Sharing the kinetic energy among the terms of the Cornell potential for bottom–charm mesons

In the continuum in three dimensions, H = −0.4∇² + V(r), in GeV and GeV⁻¹, for a reduced mass of 1.25, with V(r) = −0.4/r + 0.15r. Bound the lowest level E for ℓ = 0, ℓ = 1 and ℓ = 3 by splitting H into two one-term problems. Errors, in brackets, are relative to the kinetic energy.

Bounds are rounded outwards (lower ones down, upper ones up), and the scaled levels ε are rounded down. Errors come from the printed numbers.

Give each term a share x of T = −0.4∇². The lowest level of a sum is at least the sum of the lowest levels, which by scaling are 0.4ε/x for −0.4/r and 0.4·0.375^(2/3) x^(1/3) ε for 0.15r. Each ε is the level for coefficients of unit size. It depends on λ, where the centrifugal term is (λ² − ¼)/r². For −1/r, ε = −1/(1 + 2λ)². Validated node counts bound ε from below in the other cases. The best shares make ⟨T⟩ equal in the pieces' own ground states. Next, λ²/r² can have its own shares y, so that a piece's kinetic part is proportional to x(−d²/dr² − 1/(4r²)) + yλ²/r², and its own λ is λ√(y/x). The best y make the pieces agree on ⟨1/r²⟩ too. Moments are uncertified, as is a piece's slack, which is its energy in the true state minus its lowest level. Errors are measured from the middle of the true level's interval.

For ℓ = 0, λ = 0.5, and the true level has 0.201382 < E < 0.201383, ⟨T⟩ ≈ 0.291 and ⟨1/r²⟩ ≈ 1.27. With ε = −0.25 and 2.3381, equal shares give −0.2000 + 0.3860, or E ≥ 0.186 (5.3%), and ⟨T⟩ ≈ 0.400 and 0.257. Shares 0.586 and 0.414 give −0.17065 + 0.36247, or E ≥ 0.1918 (3.3%), with ⟨T⟩ ≈ 0.291 and 0.292, and ⟨1/r²⟩ ≈ 1.46 and 1.05. With both kinds of share:
term | x | y | own λ | ε | level | ⟨1/r²⟩ | share of slack
−0.4/r | 0.46 | 0.732 | 0.63073 | −0.195533 | −0.17003 | 1.30 | 56%
0.15r | 0.54 | 0.268 | 0.35224 | 2.16893 | 0.36739 | 1.30 | 44%
This sums to E ≥ 0.1973 (1.4%), so y removes 57% of the error. The radial function exp(−½r/b) has ⟨H⟩ ≈ 0.1/b² − 0.2/b + 0.45b. At b = 0.574 that is 0.3035 − 0.3484 + 0.2583, so E ≤ 0.214 (4.3%). The radial function exp(−½(r/b)^1.3) has ⟨H⟩ ≈ 0.2355966/b² − 0.303065/b + 0.275091b. At b = 0.898 that is 0.292157 − 0.337489 + 0.247032, so E ≤ 0.20170 (0.11%).

For ℓ = 1, λ = 1.5, and the true level has 0.541869 < E < 0.541870, ⟨T⟩ ≈ 0.292 and ⟨1/r²⟩ ≈ 0.215. With ε = −0.0625 and 3.36125, equal shares give −0.0500 + 0.5549, or E ≥ 0.504 (13%), and ⟨T⟩ ≈ 0.100 and 0.370. Shares 0.292 and 0.708 give −0.08562 + 0.62315, or E ≥ 0.5375 (1.5%), with ⟨T⟩ ≈ 0.293 and 0.293, and ⟨1/r²⟩ ≈ 0.244 and 0.206. With both kinds of share:
term | x | y | own λ | ε | level | ⟨1/r²⟩
−0.4/r | 0.15 | 0.357 | 2.3141 | −0.0315693 | −0.084185 | 0.215
0.15r | 0.85 | 0.643 | 1.3046 | 3.17455 | 0.625512 | 0.215
This sums to E ≥ 0.54132 (0.19%), so y removes 87% of the error. The radial function r exp(−½(r/b)^1.5) has ⟨H⟩ ≈ 0.4859334/b² − 0.2166292/b + 0.323956b. At b = 1.29 that is 0.292010 − 0.167930 + 0.417903, so E ≤ 0.54199 (0.041%).

For ℓ = 3, λ = 3.5, and the true level has 0.9564950 < E < 0.9564951, ⟨T⟩ ≈ 0.383 and ⟨1/r²⟩ ≈ 0.0632. With ε = −0.015625 and 5.05092, equal shares give −0.0125 + 0.8339, or E ≥ 0.821 (35%), and ⟨T⟩ ≈ 0.0250 and 0.556. Shares 0.128 and 0.872 give −0.04883 + 1.00375, or E ≥ 0.9549 (0.42%), with ⟨T⟩ ≈ 0.381 and 0.384, and ⟨1/r²⟩ ≈ 0.0681 and 0.0627. With both kinds of share:
term | x | y | own λ | ε | level | ⟨1/r²⟩
−0.4/r | 0.052 | 0.143 | 5.8041 | −0.00629064 | −0.0483895 | 0.0636
0.15r | 0.948 | 0.857 | 3.3278 | 4.91741 | 1.0048164 | 0.0632
This sums to E ≥ 0.956426 (0.018%), so y removes 96% of the error. The radial function r³ exp(−½(r/b)^1.7) has ⟨H⟩ ≈ 1.124937/b² − 0.164997/b + 0.39082863b. At b = 1.71 that is 0.3847122 − 0.0964895 + 0.6683170, so E ≤ 0.956540 (0.012%).